A two-dimensional donor with Rashba coupling, in an in-plane Zeeman field

In effective atomic units, H = ½p² + ½(σ_xp_y − σ_yp_x) − 0.25σ_x − 1/r, with Pauli matrices σ. Enclose E, the lowest level with odd parity under x → −x combined with σ_x, in the 2D continuum.

Bounds are rounded outwards (lower ones down, upper ones up), and each ε up to which W ≥ 0 is proved is rounded down. Gaps and percentages come from the printed numbers.

Without the attraction, H₀ has the lowest band ½p² − √((½p_y − 0.25)² + (½p_x)²). At its minimum the spin lies along the field, and the energy is E₀ = −0.5²/2 − 0.25 = −0.375. Below, a label (m, spin) stands for its normalized projection on the mirror sector, so that m = 0 with ↑ has the spinor (|↑⟩ − |↓⟩)/√2.

Absorbing the coupling into a matrix gauge field costs at most (0.25 + 0.25)/2, so the diamagnetic inequality gives E ≥ −2 − 0.25 − 0.25 = −2.5. Giving 0.395p² to the attraction puts its lowest level in this sector, n = 1/2, at −2/0.79. Then the band of H₀ − 0.395p² starts at −0.5²/0.42 − 0.25 = −71/84. Together, E ≥ −3.377. From above, the trial function e^(−λr) with n, m, spin = 1/2, 0, ↑ has ⟨H⟩ = 0.5λ² − 2λ + 0.25, and λ = 2 gives E ≤ −1.75.

To prove E ≥ ε, show that H − ε has no negative eigenvalue. For a share t of the kinetic energy, write H − ε = [t(p² + λ²)/2 − 1/r] + W. The bracket is diagonal in the Sturmians, which are Coulomb functions with the common exponent λ and ⟨1/r⟩ = 1. Its entries are tλn − 1, with n = radial nodes + |m| + ½, so only the first few are negative. If W ≥ 0, then W ≥ WP(PWP)⁻¹PW for any projector P (Aronszajn), and with P on a few Sturmians that leaves a finite matrix. For one function φ, with w = ⟨s, Wφ⟩ on each Sturmian s, the determinant changes sign, so that one negative eigenvalue is lifted, if ⟨φ, Wφ⟩ + Σw²/(tλn − 1) < 0. Sturmians left out of a table have w = 0.

Take t = 0.71, λ = 2 and ε = −2.112. Then the band of H₀ − 0.355p² starts at −0.5²/0.58 − 0.25 = −79/116. That is at least ε + tλ²/2 = −0.692, so W ≥ 0. For the single Sturmian φ with n, m, spin = 1/2, 0, ↑,
  Wφ = [0.29/r + 0.112 + ½(σ_xp_y − σ_yp_x) − 0.25σ_x]φ.
The table has each operator's element between s and φ at λ = 1. By scaling, w is their sum with the weights 0.112/2 = 0.056, 0.5 and −0.25/2 = −0.125, plus 0.29 for s = φ.
s (n, m, spin) | overlap | σ_xp_y − σ_yp_x | σ_x | w | tλn − 1 | w²/(tλn − 1)
1/2, 0, ↑ | 1/2 | 0 | −1/2 | 0.3805 | −0.29 | −0.4992
3/2, 0, ↑ | −1/2 | 0 | 1/2 | −0.09050 | 1.13 | 0.007248
3/2, 1, ↓ | 0 | √2/2 | 0 | 0.3536 | 1.13 | 0.1106
The last column and ⟨φ, Wφ⟩ = 0.3805 add up to −8.5e-4 < 0. That lifts the bracket's only negative entry, so E ≥ −2.112.

A mixture φ = Σ c·s does better, at t = 0.68, λ = 2 and ε = −2.03. Then the band of H₀ − 0.34p² starts at −0.5²/0.64 − 0.25 = −41/64. That covers ε + tλ²/2 = −0.67. With ⟨X⟩ for ⟨s, Xφ⟩ at λ = 2,
  w = ⟨s, Wφ⟩ = 0.64·n·c + 0.03⟨1⟩ + 0.5⟨σ_xp_y − σ_yp_x⟩ − 0.25⟨σ_x⟩.
s (n, m, spin) | c | ⟨1⟩ | ⟨σ_xp_y − σ_yp_x⟩ | ⟨σ_x⟩ | w | tλn − 1 | w²/(tλn − 1)
1/2, 0, ↑ | 6 | 1.500 | −0.7071 | −1.500 | 1.986 | −0.32 | −12.33
3/2, 0, ↑ | 0 | −1.500 | 0 | 1.500 | −0.4200 | 1.04 | 0.1696
3/2, 1, ↑ | 0 | 0 | 0 | −0.7500 | 0.1875 | 1.04 | 0.034
3/2, 1, ↓ | −1 | −0.7500 | 4.243 | 0 | 1.139 | 1.04 | 1.247
5/2, 0, ↑ | 0 | 0 | 0.7071 | 0 | 0.3536 | 2.4 | 0.052
5/2, 1, ↑ | 0 | 0 | 0 | 0.4330 | −0.1083 | 2.4 | 0.0049
5/2, 1, ↓ | 0 | 0.4330 | 0 | 0 | 0.01299 | 2.4 | 7.0e-5
Here Σ cw = 10.78 and the last column sums to −10.82. Their total is negative, so E ≥ −2.03.

Now P takes all Sturmians with n ≤ N. The upper bound is Rayleigh–Ritz's in the same shells, with its own λ, and both are checked in interval arithmetic.
N | functions | λ | t | lower | upper | gap/binding | seconds, given λ
1/2 | 1 | 2 | 0.71 | −2.110 | −1.75 | 0.22 | 0.009
3/2 | 4 | 2 | 0.68 | −2.0155 | −2.0089 | 0.0040 | 0.009
5/2 | 9 | 2 | 0.68 | −2.013120 | −2.01294 | 1.1e-4 | 0.009
9/2 | 25 | 2 | 0.68 | −2.013070502 | −2.013070436 | 4.0e-8 | 0.01
The binding energy obeys 1.638070436 ≤ E₀ − E ≤ 1.638070502, and relative gaps use its lower end. The earlier lower bounds fall short of the best upper one by 30% (diamagnetic inequality), 83% (shared kinetic energy), 6.0% (one-function projection) and 1.0% (mixture).

Perturbation theory from −2 adds 0.25 at first order, and −0.25 (|m| = 1) at second order. Its total, −2.0000, is above the best upper bound by 0.80% of the binding energy.

At N = 5/2 and λ = 2, a small t leaves more Sturmians with tλn < 1, and a large t makes W ≥ 0 fail sooner:
t | 1/(tλ) | W ≥ 0 is proved up to ε = | lower
0.07 | 7.14 | −0.525 | none found
0.2 | 2.50 | −0.807 | −2.0147
0.4 | 1.25 | −1.259 | −2.01333
0.68 | 0.735 | −2.001 | −2.013120
0.83 | 0.602 | −2.646 | −2.646

The best Ritz function's moments (uncertified), with the first trial's in brackets, are ⟨1/r⟩ ≈ 3.97 (4.00), ⟨r⟩ ≈ 0.506 (0.500), ⟨σ_xp_y − σ_yp_x⟩ ≈ −0.996 (0) and ⟨σ_x⟩ ≈ −0.886 (−1.00). The weights of abs(m) = 0, 1 and 2 are 0.9072, 0.0927 and 1.0e-4.

Other levels, bounded the same way:
sector | level | lower | upper | level − E ≥ | ≤
even mirror parity | 1 | −2.4740 | −2.4739 | −0.4610 | −0.4608

The sector's lowest level of H + gσ_x is concave in g, and its slope is the mean ⟨σ_x⟩. So the chords between lower bounds at ±g and E ≤ −2.013070436 enclose that mean.
g | lower at g | lower at −g | mean ≥ | ≤
0.07 | −2.075566734 | −1.951633976 | −0.893 | −0.877
0.007 | −2.019276045 | −2.006875506 | −0.8866 | −0.8849
0.0008 | −2.013779177 | −2.012361964 | −0.88593 | −0.88559